The hyperfine ground state of a colour centre with 12 nuclei

A spin 3/2, S₁, has H = Σ A S₁·I (model values, MHz) with 1 × ¹⁴N (I = 1, A = 24), 3 × ¹³C (I = 1/2, A = 2), 2 × ¹³C (I = 1/2, A = −6) and 6 × ¹³C (I = 1/2, A = −12). Bound the lowest energy E₀.

Bounds are rounded outwards (lower ones down, upper ones up), term by term in the sums for δ. Errors come from the printed bounds.

E₀ is at least the sum of the minima of H's parts, and for spins a ≤ b a dot product lies between −a(b+1) and ab. Nucleus by nucleus, E₀ ≥ −24×1×(3/2 + 1) − 3×2×(1/2)×(3/2 + 1) − 2×6×(3/2)×(1/2) − 6×12×(3/2)×(1/2) = −130.5.

Call the groups' total spins S₂ to S₅. A star of bonds has no sign problem, so by Perron–Frobenius the ground state has each at its largest size, K = 1 for S₂, 3×1/2 = 3/2 for S₃, 2×1/2 = 1 for S₄ and 6×1/2 = 3 for S₅. Lieb–Mattis gives its total spin, S = |1 + 3/2 − 1 − 3 − 3/2| = 3. The collinear state gives E₀ ≤ −(3/2)×(24×1 + 2×3/2 + 6×1 + 12×3) = −103.5, and group by group E₀ ≥ −24×1×(3/2 + 1) − 2×(3/2)×(3/2 + 1) − 6×(3/2)×1 − 12×(3/2)×3 = −130.5.

Slice the couplings into nested layers, each with one coupling to a sum of spins S(…):
  22 S₁·S₂ ≥ −22×1×(3/2 + 1) = −55
  2 S₁·S(2,3) ≥ −2×(3/2)×(5/2 + 1) = −10.5
  −6 S₁·S₄ ≥ −6×(3/2)×1 = −9
  −12 S₁·S₅ ≥ −12×(3/2)×3 = −54
So E₀ ≥ −128.5.

The negative couplings give at least −63, and the positive ones can be treated another way. Split S₁ into 3 spins 1/2, and minimize each alone. For spin 1/2 and A > 0 the ground state has every group up and the central spin down, mixed with single flip-flops. Its energy is −ΣAK/2 − δ, where the secular equation reads δ = Σ A²K/(2ΣAK + 2δ − A). Here 2ΣAK = 54 and A²K = 24²×1 = 576, 2²×3/2 = 6. The right side falls with δ, so upper and lower bounds alternate, starting from half the largest A:
  δ ≤ 12 gives δ ≥ 576/54 + 6/76 ≥ 10.66 + 0.07 = 10.73
  δ ≥ 10.73 gives δ ≤ 576/51.46 + 6/73.46 ≤ 11.2 + 0.09 = 11.29
  δ ≤ 11.29 gives δ ≥ 576/52.58 + 6/74.58 ≥ 10.954 + 0.08 = 11.034
  δ ≥ 11.034 gives δ ≤ 576/52.068 + 6/74.068 ≤ 11.063 + 0.082 = 11.145
So E₀ ≥ −63 − 3×(54/4 + 11.145) = −136.935. That does not improve on the layers.

From above, couple spins of sizes a and b to c (a ⊗ b → c), step by step. In a coupled state Sᵢ acts as gᵢS(X) (projection theorem), with g = 1 at first. Joining X to Y adds the energy G times the product S(X)·S(Y), where G = Σ A gᵢgⱼ over the bonds between them:
  Align S(1,5) to 9/2: g = 1/3 for spin 3/2 and 2/3 for spin 3, inner bonds −12×4.5 = −54.
  S(1,5) with S₂, 9/2 ⊗ 1 → 7/2: product (15.75 − 24.75 − 2)/2 = −5.5, G = 24×(1/3) = 8, energy −44; g scales by (24.75 − 5.5)/15.75 = 11/9 and −2/9.
  S(1,2,5) with S₄, 7/2 ⊗ 1 → 9/2: product (24.75 − 15.75 − 2)/2 = 3.5, G = −6×(11/27) = −22/9, energy −77/9; g scales by (15.75 + 3.5)/24.75 = 7/9 and 2/9.
  S(1,2,4,5) with S₃, 9/2 ⊗ 3/2 → 3: product (12 − 24.75 − 3.75)/2 = −8.25, G = 2×(77/243) = 154/243, energy −847/162.
So E₀ ≤ −54 − 44 − 77/9 − 847/162 < −111.78, with S = 3.

Diagonalizing 86 states certifies −117.01 ≤ E₀ ≤ −117.00 MHz. Measured from the upper end, and relative to the 13.5 that it gains below the collinear state, the errors are 100% for nuclei, 100% for groups, 85% for layers, 148% for δ and 39% for the coupled state. At total Sᶻ = 3, ⟨Sᶻ⟩ ≈ 1.178 for S₁, −0.684 for S₂, −1.123 for S₃, 0.926 for S₄ and 2.703 for S₅.